Zero-point isotope shift between ¹³⁸Ba¹H⁻ and ¹³⁸Ba²H⁻

The ¹Σ⁺ state of ¹³⁸Ba¹H⁻, not rotating, is modelled in cm⁻¹ on the whole line by

H = −16.849 d²/dx² + V, V = 14420y² − 300y³ + 200y⁴ − 300y⁵, y = 1 − e⁻ˣ < 1.

Here x = 1(r − 2.346) for a bond length r in Å, and the reduced mass 1.0005 u gives the kinetic coefficient K = 16.849. V was fitted to CCSD(T)/def2-TZVPPD energies from 1.87 to 3.33 Å (rms error 10 cm⁻¹ about its unrounded minimum) and made to keep a single well outside that range; the rounded numbers define H.

For ¹³⁸Ba²H⁻ (reduced mass 1.9851 u) V is the same and K = 8.4921. With E(K) the lowest eigenvalue, bound Δ = E(16.849) − E(8.4921), and the rms spread of r in ¹³⁸Ba¹H⁻. All claims are about this model, not about experiment.

Bounds, including derived ones and any figure marked "at least", are rounded outwards (lower ones down, upper ones up). Percentages of Δ come from the printed bounds, and ⟨V⟩ is the printed upper bound less the kinetic energy.

Sturm's theorem gives V ≥ 14020y², a Morse curve, so at each K used below

E(K) ≥ √(14020K) − K/4.

This is 481.81 for ¹³⁸Ba¹H⁻ and 342.92 for ¹³⁸Ba²H⁻. The state exp(−px − be⁻ˣ) has kinetic energy Kp/2. For ¹³⁸Ba¹H⁻, p = 28.78 and b = 29.3 give 242.45711 and ⟨V⟩ ≈ 246.33107, so E ≤ 488.78818, with energy variance 4.661. For ¹³⁸Ba²H⁻, p = 40.68 and b = 41.2 give 172.72931 and ⟨V⟩ ≈ 175.12884, so E ≤ 347.85815, with energy variance 1.778. From V ≥ 14000y², the next levels are at least 1419.1 and 1015.3. Temple's inequality subtracts 4.661/930.31 and 1.778/667.44, leaving the lower bounds 488.78316 and 347.85548.

Subtracting gives 133 ≤ Δ ≤ 146 with the Morse bound. But H is linear in K, so E(K) is concave, and the slope Δ/8.3569 lies between those of chords reaching a distance h further out on either side, to fictitious masses. Errors in E are then multiplied by 8.3569/h, while curvature costs more as h grows. With h = 4, the Morse formula gives E(20.849) ≥ 535.43 and E(4.4921) ≥ 249.83, so

(535.43 − 488.78818)/4 ≤ Δ/8.3569 ≤ (347.85815 − 249.83)/4, or 97 ≤ Δ ≤ 205.

The table repeats this with three grades of bound on E, each also calculated at the fictitious masses. The last multiplies the trial state by a sextic in y (6 ms per mass), which gives [488.7866132, 488.7866137] and [347.8572953, 347.8572954] for the two real ones.

Δ from | Morse | Temple | Temple, 7 functions
subtraction | [133, 146] | [140.9250, 140.9327] | [140.9293178, 140.9293184]
h = 4 | [97, 205] | [113, 198] | [113, 198]
h = 1 | [58, 215] | [118, 176] | [118, 176]
h = 0.3 | [−77, 307] | [119, 172] | [119, 172]
h = 0.08 | [−611, 685] | [119, 171] | [120, 171]
h = 0.02 | [−2799, 2231] | [118, 172] | [120, 171]

With the Morse bound, subtraction (9.2% of Δ) beats the best chords (77%, at h = 4). With Temple's, subtraction (0.0055% of Δ) beats the best chords (37%, at h = 0.08). With 7 functions, subtraction (4.3×10⁻⁷% of Δ) beats the best chords (36%, at h = 0.08). The table's best ends give 140.9293178 ≤ Δ ≤ 140.9293184 cm⁻¹. The harmonic rule √14420·(√16.849 − √8.4921) = 142.9751 is too high by at least 2.0; less the Morse term 8.3569/4 it is 140.8859, too low by at least 0.043.

The slope dE/dK is ⟨−d²/dx²⟩. Chords to K = 16.849 ± 0.02, with 11 functions, put it between 14.3782 and 14.387, so Heisenberg's inequality gives Var x ≥ 1/(4·14.387). In the other direction, the sum rule Σₙ(Eₙ − E₀)|x₀ₙ|² = 16.849 gives Var x ≤ 16.849/(E₁ − E₀). From V ≥ 14000y², E₂ ≥ 2323, and Lehmann's method with 10 functions proves E₁ − E₀ ≥ 951.671. Dividing by the scale 1 Å⁻¹, the rms spread of r in ¹³⁸Ba¹H⁻ lies in [13.18, 13.31] pm. A grid solution has 13.24 pm, with 1.9% of the sum rule beyond n = 1 (both uncertified). The harmonic value 13.073 pm is too low by at least 0.10 pm.

Gaps and ratios use the printed bounds unless stated. Intermediate decimals and uncertified values are each rounded from full precision.